A Delsarte–Yudin test of the axes through a Reed–Solomon code of length 7 and dimension 3 over GF(9) as a ground state of 1/(r² + 1) on ℝP⁵⁵

N = 729 undirected axes in ℝ⁵⁶ act as classical particles. Two at an angle θ have the distance r = sin θ. The energy E sums 1/(r² + 1) over all 265356 pairs, and E₀ is its minimum. The candidate is the axes through the values of all polynomials of degree below 3 over GF(9) at 7 fixed points, with each symbol replaced by a vertex of a regular simplex in ℝ⁸ centred at 0 and the whole vector normalized.

Bounds are rounded outwards (lower ones down, upper ones up). Unlike other decimals, differences from a bound (also as percentages) use its printed value, and shares of the slack are rounded so that they add up.

Words that differ in w places have the inner product 1 − (9/56)w. Any 3 symbols determine a word, so inclusion–exclusion counts its partners as 168 at w = 5, 224 at w = 6, 336 at w = 7. For axes these inner products are squared.

With t = cos²θ, a pair has f(t) = 1/(2 − t). The zonal polynomials of ℝP⁵⁵ are P₁ = (56t − 1)/55, P₂ = (1160t² − 116t + 1)/1045, P₃ = (15872t³ − 3720t² + 180t − 1)/12331, P₄ = (5936128t⁴ − 2444288t³ + 277760t² − 8680t + 35)/3760955, P₅ = (1531904t⁵ − 957440t⁴ + 191488t³ − 14080t² + 320t − 1)/752191, … Decimals are calculated from unrounded values, and then rounded.
t | partners n | f | P₁ | P₂ | P₃ | P₄ | P₅
1/784 | 224 | 784/1567 | −13/770 | 0.00081716 | −6.2965×10⁻⁵ | 6.4812×10⁻⁶ | −8.1675×10⁻⁷
1/64 | 336 | 64/127 | −1/440 | −271/535040 | 13/166144 | −1.1110×10⁻⁵ | 1.6450×10⁻⁶
121/3136 | 168 | 3136/6151 | 13/616 | −0.0016735 | 0.00010695 | −3.6284×10⁻⁶ | −8.0579×10⁻⁷
So E/N = ½ Σ n f = 183.523362. The candidate's structure factors S_k = 1 + Σ n P_k are S₁ = 0, S₂ = 0.73171, S₃ = 1.0302, S₄ = 0.99711, S₅ = 1.0002, so it's a 1-design. Any configuration's S_k are sums of squares, and for h = Σ c_k P_k,
2E/N = 729c₀ − h(1) + Σ n (f − h) + Σ_(k≥1) c_k S_k.
A bound needs h ≤ f and c₁, c₂, … ≥ 0.

Interpolating f at its own 1/784, 1/784, 1/64, 1/64, 121/3136, 121/3136 gives Newton coefficients 784/1567, 0.250319183, 0.1261451, 0.0635691843, 0.0324098459, 0.0165236997, and h = 0.504584844 + 0.258614016 P₁ + 0.127365332 P₂ + 0.0602412837 P₃ + 0.026319203 P₄ + 0.00811341845 P₅. It proves E₀/N ≥ 183.42855, and misses the candidate by (c₂S₂ + c₃S₃ + c₄S₄ + c₅S₅)/2 ≈ 0.0948.

With S₁ = 0 the 728 partners have the mean t = 673/40768, so Jensen's inequality suggests a tangent nearby. At t = 1/61, f = 61/121 and f′ = 3721/14641, so the tangent is h = 413641/819896 + (18605/74536) P₁. The slack f − h = (3721/14641)(t − 1/61)²/(2 − t) is nonnegative on [0, 1). Hence E₀/N ≥ (729c₀ − h(1))/2 = (729 × 413641/819896 − 11041/14641)/2, and
183.51473 ≤ E₀/N ≤ 183.52337.

These bounds differ by 0.00864, which is 5.9% of the 0.146 saved over random positions. Of the slack, 37.7% comes from t = 1/784, 0.2% from t = 1/64 and 62.1% from t = 121/3136.